Stability against breakup of charges (+3, −2, −2, +2) of masses (∞, 2, 2, 1)

Four point charges move in continuous three-dimensional space, with H = Σ pᵢ²/2mᵢ + Σᵢ<ⱼ qᵢqⱼ/rᵢⱼ and ħ = 1. Particles 1 to 4 have charges +3, −2, −2, +2 and masses ∞, 2, 2, 1. E is the bottom of the spectrum, with identical particles symmetric in space. Labels such as 12 name groups of particles. Is there a bound state, and by how much?

All bounds are rounded outwards (lower ones down, upper ones up), with T and the required −V rounded up. Percentages come from the printed numbers and, except the first trial function's, are rounded down.

By the HVZ theorem the continuum starts at the lowest breakup into two fragments. A trial energy proves binding only against lower bounds on those. A fragment with no attraction counts as 0, and a pair with attraction −g/r and ν = 1/mᵢ + 1/mⱼ has −g²/(2ν). Triples are bounded below by a verified local energy (Barta) or by their pairs. Upper bounds come from Gaussians or from their own breakups. Rounded outwards:
12, 13: g = 6, ν = 0.5, energy −36
24, 34: g = 4, ν = 1.5, energy [−5.334, −5.333]
123: [−46.990, −46.888], at least 30% below its pair 12
124, 134: [−36.050, −36.000], not shown to be below its pair 12
234: [−5.671, −5.642], at least 5.7% below its pair 24

The breakups, up to symmetry, are:
fragments | their charges | energy
123 + 4 | −1, +2 | [−46.990, −46.888]
12 + 34 | +1, 0 | [−41.334, −41.333]
124 + 3 | +3, −2 | [−36.050, −36.000]
234 + 1 | −2, +3 | [−5.671, −5.642]
14 + 23 | +5, −4 | 0
The lowest is 123 + 4. If the lowest breakup has oppositely charged fragments, their 1/r tail binds them. So it's enough to get below the breakups whose fragments aren't oppositely charged, which lie at or above −41.334 (12 + 34). The fragments 123 + 4 already do, so the system is bound whatever a trial function gives.

A first trial function is exp(−Σ aᵢⱼrᵢⱼ²), with a₁₂ = a₁₃ = 24, a₂₄ = a₃₄ = 0.31 and the rest zero. Its kinetic energy is (3/2)Σaν ≈ (3/2)(2 × 24 × 0.5 + 2 × 0.31 × 1.5) ≈ 37.4. Each ⟨1/r⟩ is √(8/(πΩ)), where Ω is the pair's resistance in a network of conductances aᵢⱼ: Ω₁₂ = Ω₁₃ = 0.04140, Ω₁₄ = 1.634, Ω₂₃ = 0.08227, Ω₂₄ = Ω₃₄ = 1.633. The potential energy is −12 × 7.843 + 6 × 1.248 + 4 × 5.564 − 8 × 1.249 ≈ −74.4. The total, about −37.0, is 21% short of −46.990.

Sums of such Gaussians, symmetrized and with every aᵢⱼ locally optimized as a random search adds terms, under a growing cap on their widths, give in ball arithmetic the upper bounds U. Margins are relative, and rounded down.
Gaussians | U | margin below −46.990 | below −46.888 (no proof) | seconds
1 | −42.4 | −9.77% | −9.58% | 0.03
3 | −47.5 | 1.08% | 1.30% | 0.09
8 | −48.3 | 2.78% | 3.01% | 0.3
20 | −48.623 | 3.47% | 3.70% | 0.8
60 | −48.688 | 3.61% | 3.83% | 2.2
200 | −48.692 | 3.62% | 3.84% | 12

U first passes −46.990 with three Gaussians. The system is bound, by at least 1.70. A separate splitting of H into triples gives E ≥ −50.21, so the binding energy is at most 3.33.

In the last trial state (⟨1/r⟩ is rounded so as to raise the energy, and ⟨r⟩ is uncertified):
pairs | qᵢqⱼ | ⟨1/r⟩ | ⟨r⟩ | ⟨r⟩ of the pair alone
12, 13 | −6 | 9.5074 | 0.170 | 0.125
14 | +6 | 1.6333 | 0.852 | –
23 | +4 | 5.0832 | 0.264 | –
24, 34 | −4 | 1.6784 | 0.860 | 0.563
Its potential energy is thus V ≤ −97.383, and its kinetic energy is found to be T ≤ 47.102/m₂ + 47.102/m₃ + 1.5910/m₄. For other masses the same state, best dilated, gives E ≤ −V²/(4T). That proves binding if it's below each breakup whose fragments don't have opposite charges, since a 1/r tail binds any that do. For example:
change | T | E ≤ | those breakups ≥ | verdict
m₂ × 0.5 | 72.244 | −32.81 | −40.00 (13 + 24) | undecided
m₂ × 0.9 | 51.310 | −46.20 | −41.15 (13 + 24) | bound
m₂ × 1.1 | 46.552 | −50.92 | −44.94 (12 + 34) | bound
m₂ × 2 | 36.918 | −64.21 | −77.34 (12 + 34) | undecided
m₄ × 0.5 | 50.284 | −47.14 | −39.20 (12 + 34) | bound
m₄ × 0.9 | 48.870 | −48.51 | −40.97 (12 + 34) | bound
m₄ × 1.1 | 48.549 | −48.83 | −41.68 (12 + 34) | bound
m₄ × 2 | 47.898 | −49.49 | −44.00 (12 + 34) | bound
m₂ and m₃ × 0.5 | 95.795 | −24.74 | −22.00 (12 + 34) | bound
m₂ and m₃ × 0.9 | 53.927 | −43.96 | −37.55 (12 + 34) | bound
m₂ and m₃ × 1.1 | 44.411 | −53.38 | −45.10 (12 + 34) | bound
m₂ and m₃ × 2 | 25.142 | −94.29 | −78.40 (12 + 34) | bound
At the original masses it's enough that −V ≥ 95.668 > √(4 × 48.693 × 46.990). The repulsions add up to at most 30.14 and can only raise thresholds, so they could all be 5.6% stronger.